Is there a gap in a qutrit chain with the moves 01 ↔ 10 and 02 ↔ 11 ↔ 20?

Each site of an infinite chain has the states |0⟩, |1⟩, |2⟩, and H = Σhᵢ, where hᵢ acts on 2 consecutive sites as P₁ + P₂ + (1/2)P₃, with orthogonal projectors on
P₁: |01⟩ − |10⟩
P₂: 2|02⟩ − |11⟩ + |20⟩
P₃: the span of |00⟩, |12⟩
Bound Δ, the infimum of the positive spectrum over all finite defects and domain walls between zero-energy states.

All bounds are rounded outwards (lower ones down, upper ones up). The percentage width comes from the printed bounds, as does the percentage after “at least”, which is rounded down.

The moves conserve the count N(1) + 2N(2). Up to period 3, the repeating pattern on which no term acts is 2.

Upper bounds. H maps a finite defect in such patterns only to other shapes and positions of it, and any positive level among these is at least Δ (z is the Bloch phase per step, tried at ±1). A search of hundreds of defects for low levels gave these examples:
- …222 1 222… cannot move. On it H = 1/2.
- …222 0 222… and …222 11 222… form a closed class, which travels in steps of 1. On it 6H = [[5+2z+2z⁻¹,−1−2z⁻¹], [−1−2z,4]]. At z = −1 the lowest level is (5 − √13)/12 ≤ 0.116205.

On 3 sites, h₁+h₂ splits the strings on which it acts into connected classes:
000: 1
001 010 100: [[2,−1,0], [−1,2,−1], [0,−1,2]]/2, characteristic polynomial (x − 1)(2x² − 4x + 1), eigenvalues (2 − √2)/2, 1, (2 + √2)/2
002 011 020 101 110 200: [[7,−2,2,0,0,0], [−2,4,−1,−3,0,0], [2,−1,5,0,−2,2], [0,−3,0,6,−3,0], [0,0,−2,−3,4,−1], [0,0,2,0,−1,4]]/6, characteristic polynomial (2x − 1)(288x⁵ − 1296x⁴ + 2032x³ − 1276x² + 250x − 1), eigenvalues 0.00408, 0.344, 1/2, 1.07, …
012 021 102 111 120 201 210: [[6,0,−3,0,0,0,0], [0,4,0,−2,0,2,0], [−3,0,7,−2,2,0,0], [0,−2,−2,2,−1,−1,0], [0,0,2,−1,4,0,0], [0,2,0,−1,0,4,−3], [0,0,0,0,0,−3,3]]/6, characteristic polynomial x(576x⁶ − 2880x⁵ + 5456x⁴ − 4896x³ + 2096x² − 358x + 9), eigenvalues 0, 0.0301, 0.389, 0.686, 0.869, …
022 112 202 211 220: [[4,−2,2,0,0], [−2,4,−1,0,0], [2,−1,5,−2,2], [0,0,−2,1,−1], [0,0,2,−1,1]]/6, characteristic polynomial x²(3x − 1)(12x² − 26x + 13), eigenvalues 0 (×2), 1/3, (13 − √13)/12, (13 + √13)/12
121 (and 2 more with this spectrum): 1/2

Lower bounds. Let εₘ be the least nonzero level of m consecutive terms with open ends. Terms more than 1 apart commute, so their products are ≥ 0, and ‖h‖ ≤ 1. Squaring the block and adding its translates, as Knabe did, then gives Δ ≥ (mεₘ − 1)/(m − 1), which no length below makes positive. More flexibly, a semidefinite program makes Σᵢⱼhᵢhⱼ/(m − |i − j|) − γΣhᵢ/m + Y⊗1 − 1⊗Y ≥ 0 on the block, where Y acts on the excited states of m − 1 terms, within each class of strings that they connect. Over all translates Y cancels and only distant products are missing, so H² ≥ γH and Δ ≥ γ.
m | largest matrix | εₘ ≥ | in the class of | unknowns in Y | γ | seconds
2 | 7 | 0.00408 | 002 | 4 | fails (≈ −0.73) | 0.02
3 | 19 | 0.00391 | 0022 | 58 | 0.0470 | 0.08
4 | 51 | 0.00384 | 00222 | 533 | 0.116204 | 0.2
5 | 141 | 0.00382 | 002222 | – | not run | 0.05

What mattered at m = 4. Each version of that inequality is limited by a worst block state (uncertified), whose products at distance 0, 1, … add up to about the best γ, in units of its energy. With Y = 0 it has <1, 2, 57, 41% of its energy on successive terms, whereas Y forces equal shares.
version | % of its energy in the leading parts of h | products by distance | γ
Y = 0 | P₂: 45, P₃: 34, P₁: 21 | 0.828, −1.104, 0.029, 0.001 | none
no products beyond distance 1 | P₃: 59, P₁: 28, P₂: 13 | 0.703, −0.749 | none
full | P₂: 64, P₃: 36 | 0.819, −0.703, ≈0, ≈0 | 0.116204

So 0.116204 ≤ Δ ≤ 0.116205, a width of under 0.001% of the upper bound. The level ε₅ ≤ 0.00383, with ≈0, <1, 3, 60, 37% of its energy on successive terms, lies at least 96% below Δ: the ends put it inside the bulk gap.